A one-dimensional complex A₅B with contact forces

The real line holds five bosons A of mass 5 and charge −1 and one particle B of mass 9 and charge 4. H = Σpᵢ²/2mᵢ + Σgᵢⱼδ(xᵢ − xⱼ) over 15 pairs (ħ = 1), with the charges' products g(AA) = 1 and g(AB) = −4. Is A₅B stable, and where is the bottom E of its spectrum?

Decimal bounds are rounded outwards (lower ones down, upper ones up). Percentages come from the printed bounds.

A pair of reduced mass μ has the cusp exp(−κ|x|), with κ = −μg: κ(AA) = −1 × 5/2 = −5/2 and κ(AB) = 4 × 45/14 = 90/7. So AB is bound at −½ × 90/7 × 4 = −180/7.

Hall–Post: the internal kinetic energy is the sum of the pairs' relative ones with weights (mᵢ + mⱼ)/34, and each weight divides that pair's energy. Dropping the AA repulsion leaves E ≥ −5 × (180/7)/(7/17) = −15300/49 ≥ −312.2449.

Barta: E is at least the least Hψ/ψ of any positive ψ. The product ψ of the 15 cusps cancels every δ, and decays in each gap at the rate a = Σκ of the pairs spanning it. With vᵢ = −∂ᵢ ln ψ/mᵢ, the three orderings up to reflection have
ordering | a | v | Hψ/ψ = −Σ½mv² | probability
AAAAAB | 20/7, 75/7, 165/7, 290/7, 450/7 | −4/7, −11/7, −18/7, −25/7, −32/7, 50/7 | −40/49 − 605/98 − 810/49 − 3125/98 − 2560/49 − 11250/49 = −16525/49 | 2/221
AAAABA | 20/7, 75/7, 165/7, 290/7, 20/7 | −4/7, −11/7, −18/7, −25/7, 30/7, 4/7 | −40/49 − 605/98 − 810/49 − 3125/98 − 4050/49 − 40/49 = −6805/49 | 45/221
AAABAA | 20/7, 75/7, 165/7, 75/7, 20/7 | −4/7, −11/7, −18/7, 10/7, 11/7, 4/7 | −40/49 − 605/98 − 810/49 − 450/49 − 605/98 − 40/49 = −1945/49 | 174/221
The least value, in AAAAAB, proves E ≥ −16525/49 ≥ −337.2449. The probabilities go as 1/Πa, and averaging gives E ≤ −5695/91 ≤ −62.5824.

The v need not be a gradient. Squaring ∂ᵢ + mᵢvᵢ proves E ≥ −max Σ½mv² whenever the separation speeds of two neighbours, before and after their exchange, add up to at least −2g: −2 for AA and 8 for AB. The optimum rounds to this, with v reversed and negated in mirror images.
ordering | v | Σ½mv²
AAAAAB | 0, −0.06, −1.06, −2.06, −3.06, 3.48 | 91.3328
AAAABA | −0.26, −1.26, −2.26, −3.26, 2, 3.46 | 91.405
AAABAA | −1.34, −2.34, −3.34, 0.66, 3.4, 2.4 | 91.3272
In AAABAA, for instance, AA has 2 × (−1) = −2, AB has 4 + 4 = 8 with AABAAA and BA has 2.74 + 5.26 = 8 with AAAABA. Hence E ≥ −91.405.

For an upper bound, let the rate in a gap depend freely on the two groups that it separates: a = 8 for A–A₄B, 48.1 for B–A₅, 18.5 for A₂–A₃B, 39.2 for AB–A₄ and 29.3 for A₃–A₂B.
ordering | probability | v | Σ½mv² | contacts Σga
AAAAAB | 0.0506 | −1.6, −2.1, −2.16, −1.98, −1.78, 481/90 | 175.3 | 8 + 18.5 + 29.3 + 39.2 − 192.4 = −97.4
AAAABA | 0.3044 | −1.6, −2.1, −2.16, −1.98, 52/15, 1.6 | 99.37 | 8 + 18.5 + 29.3 − 156.8 − 32 = −133
AAABAA | 0.6450 | −1.6, −2.1, −2.16, 1.2, 2.1, 1.6 | 52.99 | 8 + 18.5 − 117.2 − 74 + 8 = −156.7
The unrounded entries give E ≤ −73.1790, and sums of 3, 8 and 24 such functions, which lack in–out correlation between identical particles, give −73.4725, −74.0357 and −74.2966 (1.1 s).

Against E ≤ −74.2966, relative gaps are 320% for Hall–Post, 354% for Barta and 23% for the unrounded v, whose bound is −91.3562 (20 ms). Dropping the AA repulsion lowers that to −141.535.

The same bound on the fragments gives thresholds of at least −79.8243 for A + A₄B, at least −65.3437 for A₂ + A₃B, at least −47.4847 for A₃ + A₂B, −180/7 for AB + A₄ and 0 for B + A₅. The upper bound is not below the value for A + A₄B, so stability is left open.